Two strictly correlated electrons in a power-law cloud with a Gaussian core

In continuous three-dimensional space, two electrons have a density ρ that is the sum of a part ∝ exp(−r²), holding 1.2, and a part ∝ (1 + r²/100)⁻⁵, holding 0.8. Pairs at distance d repel with w = 1/d. V is the least mean repulsion of any plan, a joint distribution of the two positions with density ρ.

Bounds on the repulsion are rounded outwards (lower ones down, upper ones up). Gaps come from the printed numbers.

The distance is at most r₁ + r₂, with equality on opposite sides of the centre. Its mean is therefore at most ∫rρ ≈ 1.2·1.128 + 0.8·6.791 ≈ 6.786, and as w is falling and convex, V ≥ w(∫rρ) ≥ 0.147. Placing the second electron at −r₁ gives V ≤ ∫ρ/(4r) ≤ 0.380. Convexity also makes it best to match small radii with large ones, since swapping partners brings two distances closer together whenever one pair has both larger radii. With N(r) the mean number within r, the optimal plan has N(r₁) = t and N(r₂) = 2 − t, for t uniform in (0, 1). The two radii meet at r = 1.56.

To bound its energy, cut t into K equal slices. Since w is convex, a pair's mean repulsion in a slice is at least w at its mean distance (Jensen), and at most the chord of w there, drawn across all distances that the positions' ranges allow (w at the least, if they are unbounded). For K = 5, with the chords from unrounded radii:
t | inner radius | outer radius | mean distance | repulsion ≥ | ≤
0 to 0.2 | 0 to 0.657 | 8.58 to ∞ | 0.478 + 11.8 | 0.0814 | 0.1166
0.2 to 0.4 | 0.657 to 0.882 | 6.11 to 8.58 | 0.774 + 7.24 | 0.1247 | 0.1283
0.4 to 0.6 | 0.882 to 1.08 | 4.20 to 6.11 | 0.983 + 5.15 | 0.1630 | 0.1681
0.6 to 0.8 | 1.08 to 1.29 | 2.11 to 4.20 | 1.186 + 3.113 | 0.2326 | 0.2501
0.8 to 1 | 1.29 to 1.56 | 1.56 to 2.11 | 1.421 + 1.787 | 0.3117 | 0.3167

Averaging over the slices, with the last upper bound standing for V in gap/V:
K | V ≥ | V ≤ | gap/V | time
1 | 0.147 | 0.640 | 267% | <0.01 s
2 | 0.173 | 0.247 | 40% | <0.01 s
5 | 0.18268 | 0.19596 | 7.2% | <0.01 s
20 | 0.18462 | 0.18594 | 0.71% | 0.03 s
100 | 0.184805 | 0.184930 | 0.068% | 0.1 s
500 | 0.1848210 | 0.1848362 | 0.0082% | 0.8 s

The dual certificate is the Kantorovich potential u, with u′(r) = w′(r + f), where f is the partner's radius, and u(∞) = 0. Then u(r₁) + u(r₂) − w(d) is greatest on the plan, where it equals 0.421, so V = ∫ρu − 0.421. Uncertified values:
r | N(r) | f | w(r + f) | u(r) | u(f)
0.22 | 0.009 | 18.47 | 0.054 | 0.421 | 0.054
0.39 | 0.049 | 13.0 | 0.075 | 0.420 | 0.076
0.59 | 0.152 | 9.47 | 0.099 | 0.419 | 0.102
0.78 | 0.303 | 7.16 | 0.126 | 0.416 | 0.131
0.93 | 0.447 | 5.65 | 0.152 | 0.414 | 0.160
1.1 | 0.618 | 4.02 | 0.195 | 0.409 | 0.208
1.2 | 0.715 | 2.94 | 0.242 | 0.404 | 0.259
1.4 | 0.887 | 1.796 | 0.313 | 0.387 | 0.347
1.7 | 1.072 | 1.45 | 0.317 | 0.357 | 0.382
3.1 | 1.298 | 1.19 | 0.233 | 0.250 | 0.405
6.1 | 1.599 | 0.883 | 0.143 | 0.150 | 0.415
9.5 | 1.850 | 0.588 | 0.099 | 0.102 | 0.419